Ising model on the simple cubic lattice, with J₁, J₂ and J₄

The infinite simple cubic lattice consists of the integer points (x, y, z), with metric R² = x² + y² + z². Each site has a spin σ = ±1, and H = Σ J σᵢσⱼ, counting each pair once, with couplings labelled by symmetry class.

class | R² | example | pairs per site
1 | 1 | (0,0,0) to (1,0,0) | 3
2 | 2 | (0,0,0) to (1,1,0) | 6
4 | 4 | (0,0,0) to (2,0,0) | 3

Bound the ground-state energy per site, E₀, for (J₁, J₂, J₄) = (3, 1, 1), (−3, 1, 1), (−5, 1, 1), (5, 1, 1), (2, 1, 2), (−3, 1, −1), (1, 1, −1) and (−5, −1, 2).

With spatial averages C = ⟨σᵢσⱼ⟩, the energy per site is E = 3J₁C₁ + 6J₂C₂ + 3J₄C₄. An inequality that holds in every state of a small cluster can be averaged over all the cluster's symmetry images. That makes it a linear constraint on these moments in any configuration, periodic or not. Below, a, b, c, … are the values on a cluster's sites, in order, and brackets give the classes of their pairs. Each step adds a constraint that the last optimum violates, and minimizes E again. The steps were picked from a wider search, with the final certificate known.

For (3, 1, 1), E = 9C₁ + 6C₂ + 3C₄. Term by term, E ≥ −18 at the moments (C₁, C₂, C₄) = (−1, −1, −1).
On the right triangle a (0,0,0), b (1,0,0), c (0,1,0) [ab, ac in class 1; bc in 2], ⟨(a+b+c)²⟩ = 3 + 4C₁ + 2C₂ ≥ 1, as the sum is odd, so L₁ = 1 + 2C₁ + C₂ ≥ 0. It was −2 at the last optimum; now linear programming gives E ≥ −9 at (0, −1, −1).
On the right triangle a (0,0,0), b (2,0,0), c (1,1,0) [ac, bc in 2; ab in 4], (a+b+c)² ≥ 1 gives L₂ = 1 + 2C₂ + C₄ ≥ 0. It was −2; now E ≥ −15/2 at (−1/2, 0, −1).
On (0,0,0), (1,0,0), (2,0,0) [ab, bc in 1; ac in 4], (a+b+c)² ≥ 1 gives L₃ = 1 + 2C₁ + C₄ ≥ 0. It was −1; now E ≥ −6 at (−1/3, −1/3, −1/3).
On the centred square a (0,−1,0), b (−1,0,0), c (0,0,0), d (1,0,0), e (0,1,0) [ac, bc, cd, ce in 1; ab, ad, be, de in 2; ae, bd in 4], ⟨(a+b+c+d+e)²⟩ = 5 + 8C₁ + 8C₂ + 4C₄ ≥ 1, so L₄ = 1 + 2C₁ + 2C₂ + C₄ ≥ 0. It was −2/3; now E ≥ −9/2 at (−1/2, 0, 0).
On a (0,−1,0), b (−1,0,0), c (0,0,0), d (1,0,0), e (0,1,0), f (0,0,1) [ac, bc, cd, ce, cf in 1; ab, ad, af, be, bf, de, df, ef in 2; ae, bd in 4], ⟨(a+b+2c+d+e+f)²⟩ = 9 + 20C₁ + 16C₂ + 4C₄ ≥ 1, so L₅ = 2 + 5C₁ + 4C₂ + C₄ ≥ 0. It was −1/2; now E ≥ −4 at (−1/3, 0, −1/3).
The certificate is E + 4 = L₃ + L₄ + L₅, in which no term is negative. From above, a search of periodic cells suggests σ = −1 only where x + 2y − z ≡ 0, 1 mod 4 (4-site cell). Per cell 8 of 12, 12 of 24 and 8 of 12 pairs are antiparallel, which matches the optimum, so E₀ = −4.
Relative to the ordering energy (a uniformly random configuration’s energy minus this one’s), 4, the gap went 350%, 125%, 88%, 50%, 13%, 0, and dropping one constraint reopens it to 50% (L₃), 7.1% (L₄) or 13% (L₅). For general couplings the multipliers are J₁ − 3J₂ + J₄ on L₃, 3J₂ + 4J₄ − 2J₁ on L₄ and J₁ − 2J₄ on L₅. Varying J₄ alone, the proof holds for 3/4 ≤ J₄ ≤ 3/2. Above 3/2 the structure is beaten by σ = −1 only where x + y − z ≡ 0, 1 mod 4 (4-site cell), with moments (0, 0, −1).

For (−3, 1, 1), E = −9C₁ + 6C₂ + 3C₄. With L₁ to L₅, E ≥ −12 at (1, −1, 1).
On the sites of L₁, (b+c−a)² ≥ 1 gives L₆ = 1 − 2C₁ + C₂ ≥ 0. It was −2; now E ≥ −15/2 at (1/2, 0, −1).
On the sites of L₃, (a−b+c)² ≥ 1 gives L₇ = 1 − 2C₁ + C₄ ≥ 0. It was −1; now E ≥ −6 at (1/3, −1/3, −1/3).
On the sites of L₄, ⟨(a+b−c+d+e)²⟩ = 5 − 8C₁ + 8C₂ + 4C₄ ≥ 1, so L₈ = 1 − 2C₁ + 2C₂ + C₄ ≥ 0. It was −2/3; now E ≥ −9/2 at (1/2, 0, 0).
On the sites of L₅, ⟨(a+b−2c+d+e+f)²⟩ = 9 − 20C₁ + 16C₂ + 4C₄ ≥ 1, so L₉ = 2 − 5C₁ + 4C₂ + C₄ ≥ 0. It was −1/2; now E ≥ −4 at (1/3, 0, −1/3).
The certificate is E + 4 = L₇ + L₈ + L₉. Take σ = −1 only where y − z ≡ 0, 1 mod 4 (4-site cell). Per cell 4 of 12, 12 of 24 and 8 of 12 pairs are antiparallel, which matches the optimum, so E₀ = −4.
Relative to the ordering energy, 4, the gap went 200%, 88%, 50%, 13%, 0, and dropping one constraint reopens it to 50% (L₇), 7.1% (L₈) or 13% (L₉). The simpler choice of σ = −1 only where z ≡ 0 mod 2 (2-site cell) has moments (1/3, −1/3, 1), so the certificate's nonzero terms are L₇ = 4/3 and L₈ = 2/3, and it lies 4/3 + 2/3 = 2 above the lower bound.

For (−5, 1, 1), E = −15C₁ + 6C₂ + 3C₄. With L₁ to L₉, E ≥ −36/5 at (3/5, 1/5, 1/5).
On the centred octahedron a (0,0,−1), b (0,−1,0), c (−1,0,0), d (0,0,0), e (1,0,0), f (0,1,0), g (0,0,1) [ad, bd, cd, de, df, dg in 1; ab, ac, ae, af, bc, be, bg, cf, cg, ef, eg, fg in 2; ag, bf, ce in 4], ⟨(a+b+c−3d+e+f+g)²⟩ = 15 − 36C₁ + 24C₂ + 6C₄ ≥ 1, so L₁₀ = 7 − 18C₁ + 12C₂ + 3C₄ ≥ 0. It was −4/5; now E ≥ −7 at (2/3, 1/3, 1/3).
The certificate is E + 7 = 3L₆ + (9/4)L₇ + (1/4)L₁₀. Take σ = −1 only where z ≡ 0, 1 mod 4 (4-site cell). Per cell 2 of 12, 8 of 24 and 4 of 12 pairs are antiparallel, which matches the optimum, so E₀ = −7.
Relative to the ordering energy, 7, the gap went 2.9%, 0, and dropping one constraint reopens it to 14% (L₆), 48% (L₇) or 2.9% (L₁₀). As C₄ = 1/3 − 2L₆ + (1/2)L₇ + (1/6)L₁₀, any configuration within ε of E₀ has 1/3 − (2/3)ε ≤ C₄ ≤ 1/3 + (2/3)ε.

For (5, 1, 1), E = 15C₁ + 6C₂ + 3C₄. With L₁ to L₁₀, E ≥ −36/5 at (−3/5, 1/5, 1/5).
On the sites of L₁₀, ⟨(a+b+c+3d+e+f+g)²⟩ = 15 + 36C₁ + 24C₂ + 6C₄ ≥ 1, so L₁₁ = 7 + 18C₁ + 12C₂ + 3C₄ ≥ 0. It was −4/5; now E ≥ −7 at (−2/3, 1/3, 1/3).
The certificate is E + 7 = 3L₁ + (9/4)L₃ + (1/4)L₁₁. Take σ = −1 only where 2x + 2y + z ≡ 0, 1 mod 4 (4-site cell). Per cell 10 of 12, 8 of 24 and 4 of 12 pairs are antiparallel, which matches the optimum, so E₀ = −7.
Relative to the ordering energy, 7, the gap went 2.9%, 0, and dropping one constraint reopens it to 14% (L₁), 48% (L₃) or 2.9% (L₁₁). For general couplings the multipliers are 3J₁ − 6J₂ − 6J₄ on L₁, (3J₁ − 12J₂ + 6J₄)/4 on L₃ and (4J₂ + 2J₄ − J₁)/4 on L₁₁. Varying J₄ alone, the proof holds for 1/2 ≤ J₄ ≤ 3/2. Below 1/2 the structure is beaten by σ = −1 only where x + y + z ≡ 0 mod 2 (2-site cell, rock-salt order), with moments (−1, 1, 1). Above 3/2 it is beaten by σ = −1 only where x + 2y − z ≡ 0, 1 mod 4 (4-site cell), with moments (−1/3, 0, −1/3).

For (2, 1, 2), E = 6C₁ + 6C₂ + 6C₄. With L₁ to L₁₁, E ≥ −6 at (0, 0, −1).
The certificate is E + 6 = 3L₄ + 3(1 + C₄). Take σ = −1 only where x + y − z ≡ 0, 1 mod 4 (4-site cell). Per cell 6 of 12, 12 of 24 and 12 of 12 pairs are antiparallel, which matches the optimum, so E₀ = −6.
For general couplings the multipliers are (3J₁ − 6J₂)/2 on L₃, 3J₂ on L₄ and (6J₄ − 3J₁)/2 on (1 + C₄). Varying J₄ alone, the proof holds for J₄ ≥ 1. Below 1 the structure is beaten by σ = −1 only where x + 2y − z ≡ 0, 1 mod 4 (4-site cell), with moments (−1/3, 0, −1/3).

For (−3, 1, −1), E = −9C₁ + 6C₂ − 3C₄. With L₁ to L₁₁, E ≥ −8 at (1/3, −1/3, 1).
The certificate is E + 8 = 2L₆ + L₉ + 4(1 − C₄). Take σ = −1 only where z ≡ 0 mod 2 (2-site cell). Per cell 2 of 6, 8 of 12 and 0 of 6 pairs are antiparallel, which matches the optimum, so E₀ = −8.
The simpler choice of σ = +1 everywhere has moments (1, 1, 1), so the certificate's nonzero term is L₉ = 2, and it lies 2 above the lower bound.

For (1, 1, −1), E = 3C₁ + 6C₂ − 3C₄. With L₁ to L₁₁, E ≥ −15/2 at (0, −3/4, 1).
On (1,0,0), (0,1,0), (0,0,1) [all pairs in class 2], (a+b+c)² ≥ 1 gives L₁₂ = 1 + 3C₂ ≥ 0. It was −5/4; now E ≥ −6 at (−1/3, −1/3, 1).
The certificate is E + 6 = (3/2)L₁ + (3/2)L₁₂ + 3(1 − C₄). Take σ = −1 only where y + z ≡ 0 mod 2 (2-site cell). Per cell 4 of 6, 8 of 12 and 0 of 6 pairs are antiparallel, which matches the optimum, so E₀ = −6.
Relative to the ordering energy, 6, the gap went 25%, 0, and dropping one constraint reopens it to 25% (L₁₂). Dropping just L₁ costs nothing. As C₁ = −1/3 + (1/2)L₁ − (1/6)L₁₂, any configuration within ε of E₀ has −1/3 − (1/9)ε ≤ C₁ ≤ −1/3 + (1/3)ε.

For (−5, −1, 2), E = −15C₁ − 6C₂ + 6C₄. With L₁ to L₁₂, E ≥ −15 at (1, 1, 1).
The certificate is E + 15 = 6L₇ + 3(1 − C₁) + 6(1 − C₂). Take σ = +1 everywhere. Per cell 0 of 3, 0 of 6 and 0 of 3 pairs are antiparallel, which matches the optimum, so E₀ = −15.
Relative to the ordering energy, 15, dropping one constraint reopens the gap to 69% (L₇). As C₄ = 1 + L₇ − 2(1 − C₁), and C₄ ≤ 1 always, any configuration within ε of E₀ has 1 − (2/3)ε ≤ C₄ ≤ 1.

The searches whose results were kept took 0.8 s.